Which solvable potential comes closest to the cut-off Coulomb potential?

In the continuum in three dimensions, H = −½∇² + V(r) in atomic units, with V(r) = −1/(r + 0.5). With n radial nodes, bound the levels (n = 1, ℓ = 2), (n = 0, ℓ = 4), (n = 3, ℓ = 0) and (n = 2, ℓ = 3) by pointwise comparison with solvable potentials. Errors, in brackets, are relative to the binding energy.

Bounds are rounded outwards (lower ones down, upper ones up). Errors and the gap come from the printed numbers.

Let U be V plus the centrifugal term. If U − W ≥ c everywhere, min–max puts each level above c plus W's level, and U − W ≤ c puts it below. Each c is proved in interval arithmetic, for rounded parameters. Only some of the forms tried are listed. On each side the last is the best, leaving aside any that barely improves on a simpler one. Errors are measured from the middle of the node count's interval.

For n = 1, ℓ = 2, U = −1/(r + 0.5) + 3/r², and a validated node count gives −0.0286119 < E < −0.0286118.
- The Coulomb form, W = ½[s(s − 1)/r² − b/r], has the level ½[−b²/(2n + 2s)²]. With s = 3 and b = 1.89: W = 3/r² − 0.945/r and U − W ≥ −0.001556, tightest at r ≈ 17. Adding ½[−(1.89/8)²] ≈ −0.027907 gives E ≥ −0.02947 (3.0%).
- From below, the search found no gain from moving s away from 3 in the Coulomb form.
- The oscillator form, W = ½[s(s − 1)/r² + b²r²], has the level ½[b(4n + 2s + 1)]. With s = 3 and b = 0.00571: W = 3/r² + 0.00001630205r² and U − W ≤ −0.04741, tightest at r ≈ 31. Adding ½[0.00571·11] ≈ 0.03141 gives E ≤ −0.0160 (44%).
- Kratzer, with s = 3.18 and b = 2: W = 3.4662/r² − 1/r and U − W ≤ 0.0001005, tightest at r ≈ 10. Adding ½[−(2/8.36)²] ≈ −0.0286166 gives E ≤ −0.028516 (0.34%).
- From above, the search found no gain from moving s away from 3 in the oscillator form.
The gap is 3.3%. This is how far the two best curves lie from U:
r | 5.2 | 11 | 23 | 31 | 39
probability inside r | 2% | 15% | 47% | 86% | 98%
Coulomb, below | 0.00785 | 0.00051 | 0.00009 | 0.00029 | 0.00047
Kratzer, above | 0.00047 | 8×10⁻⁷ | 0.00006 | 0.00007 | 0.00008

For n = 0, ℓ = 4, U = −1/(r + 0.5) + 10/r², and a validated node count gives −0.01916882 < E < −0.01916881.
- Coulomb, with s = 5 and b = 1.93: W = 10/r² − 0.965/r and U − W ≥ −0.0006235, tightest at r ≈ 28. Adding ½[−(1.93/10)²] ≈ −0.0186245 gives E ≥ −0.019248 (0.41%).
- Kratzer, with s = 5.11 and b = 2: W = 10.50105/r² − 1/r and U − W ≤ 0, tightest at r = ∞. Adding ½[−(2/10.22)²] ≈ −0.0191482 gives E ≤ −0.019148 (0.11%).
- The trigonometric Rosen–Morse form, W = ½[s(s − 1)α²/sin²(αr) − bα cot(αr)], has the level ½[−b²/(2n + 2s)² + α²(n + s)²] inside a wall at π/α. With α = 0.0014, s = 5.11 and b = 2: W = 0.000020582058/sin²(0.0014r) − 0.0014 cot(0.0014r) and U − W ≤ −0.00003623, tightest at r ≈ 33. Adding ½[0.007154² − (2/10.22)²] ≈ −0.01912262 gives E ≤ −0.0191588 (0.052%).

For n = 3, ℓ = 0, U = −1/(r + 0.5), and a validated node count gives −0.025360 < E < −0.025359.
- Coulomb, with s = 1 and b = 1.89: W = −0.945/r and U − W ≥ −0.00156, tightest at r ≈ 17. Adding ½[−(1.89/8)²] ≈ −0.02791 gives E ≥ −0.0295 (16%).
- Kratzer, with s = 1.53 and b = 1.98: W = 0.40545/r² − 0.99/r and U − W ≤ 0, tightest at r ≈ 4.6 and ∞. Adding ½[−(1.98/9.06)²] ≈ −0.02388 gives E ≤ −0.0238 (6.1%).
- Trigonometric Rosen–Morse, with α = 0.013, s = 1.4 and b = 1.86: W = 0.00004732/sin²(0.013r) − 0.01209 cot(0.013r) and U − W ≤ −0.003692, tightest at r ≈ 32. Adding ½[0.0572² − (1.86/8.8)²] ≈ −0.020701 gives E ≤ −0.02439 (3.8%).

For n = 2, ℓ = 3, U = −1/(r + 0.5) + 6/r², and a validated node count gives −0.0132843 < E < −0.0132842.
- Coulomb, with s = 4 and b = 1.95: W = 6/r² − 0.975/r and U − W ≥ −0.000317, tightest at r ≈ 39. Adding ½[−(1.95/12)²] ≈ −0.0132031 gives E ≥ −0.01353 (1.8%).
- Oscillator, with s = 4 and b = 0.00156: W = 6/r² + 0.0000012168r² and U − W ≤ −0.02008, tightest at r ≈ 74. Adding ½[0.00156·17] ≈ 0.01326 gives E ≤ −0.0068 (49%).
- Kratzer, with s = 4.14 and b = 2: W = 6.4998/r² − 1/r and U − W ≤ 0.0000001, tightest at r = ∞. Adding ½[−(2/12.28)²] ≈ −0.0132627 gives E ≤ −0.013262 (0.17%).

By these comparisons, the step from (n = 1, ℓ = 2) up to (n = 3, ℓ = 0) is between −0.0010 and 0.0051, which leaves their order open.